Weighted clusters for the spin-1/2 Heisenberg model in a field on a bond-depleted kagome lattice, J = (0.6, 0.8, 1, 1), h = 1.2

Spins 1/2 sit on an infinite kagome lattice with 2/9 of its bonds removed. Its 2D cell has nine sites (A1, A2, B, C1 to C4, D1, D2), and D2(−1,0) is D2 shifted by (−1,0) cells. Each cell's 14 bonds form four symmetry classes:
class 1, J₁ = 0.6: A1–D1, A1–D2, A2–D1, A2–D2(−1,0) (making chains)
class 2, J₂ = 0.8: B–C1, B–C2, B–C3, B–C4 (making four-arm stars)
class 3, J₃ = 1: A1–C1, A1–C4(1,−1), A2–C2(0,−1), A2–C3 (making three-site paths)
class 4, J₄ = 1: C1–C2, C3–C4 (making dimers)
H = Σ J Sᵢ·Sⱼ − h Σ Sᶻᵢ counts each bond once, with h = 1.2 and ħ = 1. Bound the ground-state energy per site, e.

Bounds are rounded outwards (lower ones down, upper ones up), and the levels in the term-by-term sum down. Gaps and percentages come from the printed numbers.

Let c₁, c₂, c₃, c₄ be the means of ⟨S·S⟩ over each class and m(A), m(B), m(C), m(D) those of ⟨Sᶻ⟩ over each letter's sites. Then e = (4/15)c₁ + (16/45)c₂ + (4/9)c₃ + (2/9)c₄ − (4/15)m(A) − (2/15)m(B) − (8/15)m(C) − (4/15)m(D). Let each bond take the field 0.375 |J| from an A site, 0.375 |J| from a B site, (3/7)|J| from a C site and |J| from a D site. One bond splits by its total Sᶻ, with levels −0.15 ± √(0.3² + 0.1875²), −0.2625, 0.5625 in class 1; −0.2 ± √(0.4² + (3/140)²), −17/140, 73/140 in class 2; −0.25 ± √(0.5² + (3/112)²), −17/112, 73/112 in class 3; −0.75, 0.25, −5/28, 19/28 in class 4. Term by term, e ≥ −(4/9) × 0.5038 − (4/9) × 0.6006 − (4/9) × 0.7508 − (2/9) × 0.75 = −0.9912.

Any state bounds e from above. These repeat a unit along the given cell vectors, perhaps with commuting or disjoint gates on top, so that interval arithmetic can evaluate them on the infinite lattice.
optimized unit | repeated by | e ≤
18 unentangled spins | (1,0) (1,−2) | −0.4343
18 spins with 28 commuting gates exp(−iθSᶻSᶻ), one a bond, in local axes | (1,0) (1,−2) | −0.5273
one 16-site and two 1-site clusters | (1,0) (1,−2) | −0.5196
one 16-site and one 11-site cluster joined by five 4-site gates | (1,0) (1,−3) | −0.5467

For Anderson's cluster bound, spread one cell's total couplings, 2.4 for c₁, 3.2 for c₂, 4 for c₃, 2 for c₄, −2.4 for m(A), −1.2 for m(B), −4.8 for m(C) and −2.4 for m(D), over the matching terms in a cluster, to make an operator W. Averaged over its symmetry copies, ⟨W⟩ = 9e in the ground state, so e ≥ λ/9 for its lowest eigenvalue λ. The weights can be tuned, and other terms added with weights that cancel over equivalent places, since neither changes that average. These are five of 38 clusters tried with tuned weights, each the best trade-off of bound and simplicity in its size range, except IV, picked as a weaker contrast:
I, a class-1 bond with three of its four neighbours and two further sites: A1, D1, C4(1,−1), C1, A2, B(1,−1), C3(1,−1)
II, A1 with its four neighbours and four further sites: A1, D1, D2, C1, C4(1,−1), B, B(1,−1), C2, C3(1,−1)
III, a class-3 bond with its five neighbours and five further sites: A1, C1, B, C2, D2, D1, C4(1,−1), A2, C3, B(1,−1), C3(1,−1), A2(0,1)
IV, a decagon with two of its ten neighbours: A1, C1, C2, A2(0,1), D1(0,1), A1(0,1), C4(1,0), C3(1,0), A2(1,0), D2, B, B(1,0)
V, C1 with its three neighbours and nine further sites: C1, C2, B, A1, C3, C4, D2, D1, A2(0,1), C4(1,−1), A2, B(1,−1), C3(1,−1)

The table has certified lower bounds on e, with the number of free weights in brackets. The gap is from a row's best bound to the best trial state's energy, relative to that energy's magnitude, 0.5467.
cluster | sites | bonds by class | equal weights | tuned weights | added pair terms | added three-site terms | gap | seconds
I | 7 | 2+2+2+1 | −0.6482 | −0.5798 (6) | −0.5761 (12) | −0.5755 (15) | 5.3% | 0.5
II | 9 | 2+4+2+2 | −0.5990 | −0.5760 (2) | −0.5731 (4) | −0.5726 (5) | 4.7% | 0.7
III | 12 | 3+5+4+2 | −0.6268 | −0.5666 (18) | −0.5632 (72) | not run | 3.0% | 13
IV | 12 | 4+4+4+2 | −0.6096 | none free | none free | none free | 12% | 0.8
V | 13 | 3+6+4+3 | −0.6267 | −0.5634 (21) | not run | not run | 3.1% | 9
On III, tuned weights close 75% of the gap from −0.6268 and added pair terms 4.2%. The 9 sites of II beat the 12 of IV by 0.037.

Number the sites of II from 1 to 9. Each row's terms share its weight evenly.
for | terms | equal weight | mean in a ground state of that W | tuned weight
c₁ | 1–2, 1–3 | 2.4 | −0.234 | 2.4
c₂ | 4–6, 5–7 | 1.6 | −0.256 | 2.33
c₂ | 6–8, 7–9 | 1.6 | −0.570 | 0.87
c₃ | 1–4, 1–5 | 4 | −0.442 | 4
c₄ | 4–8, 5–9 | 2 | 0.152 | 2
m(A) | 1 | −2.4 | −0.127 | −2.4
m(B) | 6, 7 | −1.2 | −0.330 | −1.2
m(C) | 4, 5 | −2.4 | 0.322 | −3.78
m(C) | 8, 9 | −2.4 | 0.361 | −1.02
m(D) | 2, 3 | −2.4 | 0.461 | −2.4
Equal weights let c₂ be −0.570 on 6–8 but −0.256 on the equivalent 4–6. Tuning gives these two terms the weights 0.44 and 1.2, and both means become −0.218 in a mixture of the tuned W's lowest states. For total Sᶻ = 1/2, 3/2, 5/2, 7/2, 9/2, W's lowest levels are −4.8764, −5.1805, −5.1859, −4.7032, −2.5000, and no other sector goes below the least of them. With these rounded weights, interval Cholesky factorization proves W ≥ −5.1860, so e ≥ −0.5763. The table's −0.5760 comes from a separate certificate, with the weights tuned to seven decimals.

That optimum still tells apart operators that the lattice makes equivalent. Added terms equalize the set below, the best of up to four tried, using one of the two further free weights.
added terms | mean beforehand | weight
SˣSˣ + SʸSʸ on 4–6, 5–7 | −0.169 | −1.14
SˣSˣ + SʸSʸ on 6–8, 7–9 | −0.140 | 1.14
The ten earlier weights are now 2.4, 3.28, −0.08, 4, 2, −2.4, −1.2, −4.05, −0.75, −2.4. With this rounding, W ≥ −5.1597, so e ≥ −0.5733, a gain of 0.003. The table's −0.5731 comes from a separate certificate, with all four free weights tuned to seven decimals.

The best lower bound is the table's entry for III with added pair terms, whose certificate isn't printed. So −0.5632 ≤ e ≤ −0.5467, which is 0.1124 to 0.1289 below the unentangled state's −0.4343. Diagonalizing 9 sites with periods (1,0) (0,1) gives an uncertified −0.5578.
uncertified mean | optimum of cluster III | best trial state | difference × coefficient in e
c₁ | −0.1872 | −0.2293 | −0.0112
c₂ | −0.2532 | −0.2736 | −0.0073
c₃ | −0.4268 | −0.4292 | −0.0011
c₄ | 0.0053 | 0.1216 | 0.0258
m(A) | −0.1003 | −0.2062 | 0.0282
m(B) | 0.0072 | −0.1905 | 0.0264
m(C) | 0.2623 | 0.3425 | −0.0428
m(D) | 0.4520 | 0.4586 | −0.0018
The last column adds up to 0.0162, which differs from cluster III's gap of 0.0165 owing to rounding.

Retuning cluster III, without added terms, at other values of h gives these bounds, beside some of its uncertified means:
h | e ≥ | m(A) | m(B) | m(C) | m(D)
0.45 | −0.4424 | −0.18 | −0.18 | 0.25 | 0.40
0.7 | −0.4793 | −0.19 | −0.19 | 0.28 | 0.42
0.95 | −0.5200 | −0.14 | −0.06 | 0.26 | 0.44
1.45 | −0.6180 | −0.06 | 0.11 | 0.26 | 0.46
1.7 | −0.6767 | 0.005 | 0.28 | 0.27 | 0.47
2.2 | −0.8213 | 0.15 | 0.46 | 0.31 | 0.47
Used as a trial state at another h, the original ground state has energy e + (−(2/9)m(A) − (1/9)m(B) − (4/9)m(C) − (2/9)m(D))(h − 1.2), which can't be below that row's bound. Since e ≤ −0.5467, h = 1.7 gives (2/9)m(A) + (1/9)m(B) + (4/9)m(C) + (2/9)m(D) ≤ (−0.6767 + 0.5467)/(−0.5) ≤ 0.260 and h = 0.45 gives (2/9)m(A) + (1/9)m(B) + (4/9)m(C) + (2/9)m(D) ≥ (−0.4424 + 0.5467)/0.75 ≥ 0.139.